Zero-point energy of HHgF with the exact kinetic energy

In HHgF, let ρ₁ and ρ₂ be the vectors from the central Hg to H and F, in units of 1.585 and 1.969 Å, and θ the angle between them. Put uᵢ = 1/|ρᵢ|, zᵢ = 1 − uᵢ and d = cos θ + 1. With the commonest isotopes and the centre of mass removed, in cm⁻¹,

H = −6.658∇₁² − 0.2289∇₂² − (0.1823∇₁ + 0.1467∇₂)² + V₁ + V₂ + (6.658u₁² + 0.2289u₂²)(3770d − 760d²) + W,
V₁ = 179000z₁² − 49000z₁³ + 20000z₁⁶,
V₂ = 325000z₂² − 544000z₂³ + 50000000z₂⁶,
W = −9800z₁z₂.

The potential was fitted to B3LYP/def2-TZVPP gradients near equilibrium, except for the sixth powers, which were added to keep each Vᵢ above most of its quadratic term. The rounded numbers define H. Bound the lowest of its levels E₀ ≤ E₁ ≤ … with zero angular momentum. All claims are about this model, not about experiment.

Bounds, including any figure marked "at least", are rounded outwards (lower ones down, upper ones up), and the coefficients of inequalities in the safe direction. Gaps and percentages come from the printed bounds.

Three steps lead to a solvable operator below H. The term with the sum of gradients is the central Hg atom's kinetic energy, which is nonnegative and is dropped. By Sturm's theorem V₁ ≥ 147000z₁² and V₂ ≥ 268000z₂². And completing squares, −9800z₁z₂ ≥ −1820z₁² − 13200z₂².

At zero angular momentum ψ depends only on the lengths ρᵢ and on c = cos θ, and on ρ₁ρ₂ψ each −∇ᵢ² acts as −∂²/∂ρᵢ² + uᵢ²L², with L² = −∂_c(1 − c²)∂_c. What is left therefore separates, since both bonds see the same angular operator L² + 3770d − 760d². Its lowest levels λ are at least 86.13 and 257.57, as found in Legendre polynomials with the potential among high degrees replaced by its minimum.

Each bond is then a Kratzer problem k(−∂²/∂ρ² + λu²) + Dz², with levels D(1 − g/n²) for g = D/k and n = v + ½ + √(g + λ + ¼), v = 0, 1, …. For Hg–H, k = 6.658 and D = 147000 − 1820 = 145180, so g ≈ 21805.3 and the lowest has n − √g ≈ 0.792195 and an energy of at least 1545.26. For Hg–F, k = 0.2289 and D = 268000 − 13200 = 254800, so g ≈ 1113150 and the lowest has n − √g ≈ 0.540935 and an energy of at least 261.07. Adding the two bonds' energies at the same λ, for quanta (v₁, v₂, angular), gives E₀ ≥ 1806.33 from (0, 0, 0), E₁ ≥ 2287.91 from (0, 1, 0), E₂ ≥ 2768.12 from (0, 2, 0) and E₃ ≥ 2957.87 from (0, 0, 1) (100 ms).

That bound on E₀ is 157.0 under the best upper bound below, or 8.0% of E₀. In the best trial state below (uncertified), the central atom's kinetic energy accounts for 19.4 of it, the lowered stretching curves for 120.2 and the cross terms for 11.3; the other 6.1 is gained by relaxing the state.

Now take ρ₁^164.7 exp(−164ρ₁) ρ₂^1140.3 exp(−1139ρ₂) (1 − cos θ)^86 times a polynomial in ρ₁, ρ₂ and cos θ. All integrals are rational multiples of its norm (3.1 s). The Ritz energy ε is an upper bound, and with E₁ ≥ 2287.91 and the variance σ², Temple's lower bound is ε − σ²/(2287.91 − ε), provided that the denominator is positive.

degree | functions | ε | σ² | Temple's bound | gap/E₀
0 | 1 | 1963.7 | 813.4 | 1961.0 | 0.14%
2 | 10 | 1963.5 | 522.1 | 1961.8 | 0.087%
4 | 35 | 1963.3066 | 1.077 | 1963.3032 | 0.00017%
6 | 84 | 1963.30643 | 0.007916 | 1963.30640 | 1.5×10⁻⁶%
8 | 165 | 1963.30643 | 6.357×10⁻⁵ | 1963.30642 | 5.1×10⁻⁷%

So 1963.30642 ≤ E₀ ≤ 1963.30643 for HHgF. The harmonic frequencies of this H are 2189.1, 602.7, 602.7 and 570.2, and half their sum, 1982.35, is too high by at least 19. The best state has ⟨z₁⟩ = 0.0106, ⟨z₂⟩ = 0.00221 and ⟨d⟩ = 0.012, uncertified.

Gaps and ratios use the printed bounds unless stated. Intermediate decimals and uncertified values are each rounded from full precision, but the half sum and the gain from relaxing use the printed ones. The final lower bound is the row of degree 8.